⁸²Nb in the p1/2–g9/2 shell model with a Gaussian force, spin 2

⁸²Nb is modelled as three protons and three neutrons outside an inert ⁷⁶Sr core, in the finite basis of the orbits 1p1/2 and 0g9/2 at ε = 0 and 0.9 MeV. They interact only through the force v exp(−r₁₂²/(0.6 b)²), for oscillator orbitals of length b, with v = −60, −60, 0 and 0 MeV in triplet-even, singlet-even, triplet-odd and singlet-odd states. Bound E, the lowest of the 193 levels with spin I = 2 and either parity.

Bounds are rounded outwards (lower ones down, upper ones up). Gaps come from the printed numbers.

Diagonal elements of the interaction V, in MeV:
p1/2–p1/2, J = 0, 1: −0.65, −0.84
p1/2–g9/2, J = 4, 5: −0.64, −0.39 (T = 0) and −0.01, −0.32 (T = 1)
g9/2–g9/2, J = 0…9: −1.54, −0.84, −0.47, −0.43, −0.25, −0.36, −0.16, −0.43, −0.11, −0.99
Between J = 0 pairs in p1/2, g9/2, V ≈ [−0.65, −0.51; −0.51, −1.54].

Average over all determinants of protons (p1/2)² (g9/2)¹, neutrons (p1/2)² (g9/2)¹. Pair counts times means of the unrounded V, isospin 0 then 1, are 3·(−0.836) + 3·(−0.650) for p1/2–p1/2, 2·(−0.504) + 6·(−0.179) for p1/2–g9/2 and 0.55·(−0.633) + 0.45·(−0.224) for g9/2–g9/2. With Σε = 1.8, this centroid, taken without regard to spin, is −5.19.

H is the sum over 15 pairs of V + (ε₁ + ε₂)/5, whose lowest eigenvalues, with their (J, T), are at least −1.489 (0⁺, 1), −0.984 (1⁺, 0), −0.631 (9⁺, 0) and −0.457 (4⁻, 0). So E ≥ 15·(−1.489) ≥ −22.34. By Yang's bound one pair state holds at most 6·20/(2·24) = 5/2 pairs, so filling the multiplets gives E ≥ (15/2)·(−1.489) + (15/2)·(−0.984) ≥ −18.55.

Minimizing ⟨H⟩ over two-body density matrices that obey necessary conditions gives a lower bound. Coupled to good angular momentum, the matrix has 18 entries, with ⟨I²⟩ = 6 (which fixes the spin only on average). D, Q and G require ⟨O†O⟩ ≥ 0 for O = aa, a†a† and a†a, and T1 and T2 require ⟨O†O + OO†⟩ ≥ 0 for a†a†a† and a†a†a, in blocks labelled by the rank, parity and isospin of O. Where a row's optimum clearly violates a block not yet imposed, one is named.
conditions | blocks, largest size | E ≥ | gap | violated eigenvalue | time
D | 14, 2 | −17.88 | 697% | G(1⁺, 0): −1.9 | 10 ms
DQ | 28, 2 | −17.88 | 697% | G(1⁺, 0): −1.9 | 20 ms
DG | 38, 2 | −8.09 | 144% | T2(3/2⁻, 1/2): −0.13 | 20 ms
DQG | 52, 2 | −8.09 | 144% | T2(3/2⁻, 1/2): −0.13 | 20 ms
+T1 | 93, 5 | −8.09 | 144% | T2(3/2⁻, 1/2): −0.13 | 50 ms
+T2 | 140, 16 | −7.63 | 118% | – | 0.1 s
From above, diagonalization in the better parity sector (1,566 states, 0.1 s) gives −5.55. So −7.63 ≤ E ≤ −5.55 MeV, with the lower bound from the +T2 row, whose own certificate isn't printed. Gaps to that upper bound are shares of 1.77 MeV, the depth of V's lowest eigenvalue.

In the trial state, the DQG certificate's squares make up its gap of 2.54 MeV (G 98%, D 2%). Of its 24 G blocks, these matter most. Listed, from unrounded values, are the lowest eigenvalue at the DQ optimum, the MeV lost if the block is dropped, its squares' value in the trial state, and the main transitions in its leading square.
block | eigenvalue | loss | value | transitions
(0⁺, 1) | −0.07 | 2.7 | 0.70 | 82% g9/2→g9/2, 18% p1/2→p1/2
(5⁻, 0) | −0.82 | 0.94 | 0.24 | 89% g9/2→p1/2, 11% p1/2→g9/2
(1⁺, 1) | −0.37 | 0.93 | 0.48 | 75% g9/2→g9/2, 25% p1/2→p1/2
(1⁺, 0) | −1.86 | 0.67 | 0.04 | 64% g9/2→g9/2, 36% p1/2→p1/2
(5⁺, 0) | −0.34 | 0.067 | 0.29 | 100% g9/2→g9/2
(3⁺, 0) | −0.22 | 0.056 | 0.33 | 100% g9/2→g9/2
(7⁺, 0) | −0.36 | 0.037 | 0.42 | 100% g9/2→g9/2

The orbits' occupations (uncertified), and the number of pairs in the fullest J = 0 isotriplet:
optimum | p1/2 | g9/2 | pairs
DQ | 1.86 | 4.14 | 10.32
DQG | 2.94 | 3.06 | 2.52
+T1 | 2.94 | 3.06 | 2.52
+T2 | 3.20 | 2.80 | 2.80
diagonalization | 3.70 | 2.30 | 2.78

The lowest level of each of these spins, with the same H, has these two lower bounds and upper bound:
I | DQG | +T2 | E ≤
0 | −8.09 | −7.54 | −6.70
1 | −8.10 | −7.64 | −5.91
2 | −8.09 | −7.63 | −5.55
3 | −8.09 | −7.60 | −5.50
4 | −8.09 | −7.56 | −5.32
5 | −8.07 | −7.48 | −5.43
6 | −8.03 | −7.37 | −5.24
These figures can't order I = 1, 2, 3, 4, 5 or 6 against I = 0. A mixture of the I = 0 and 6 trial states has the same ⟨I²⟩ as I = 2 and an energy of at most −6.49, so no further positivity condition could lift that spin's bound above that energy.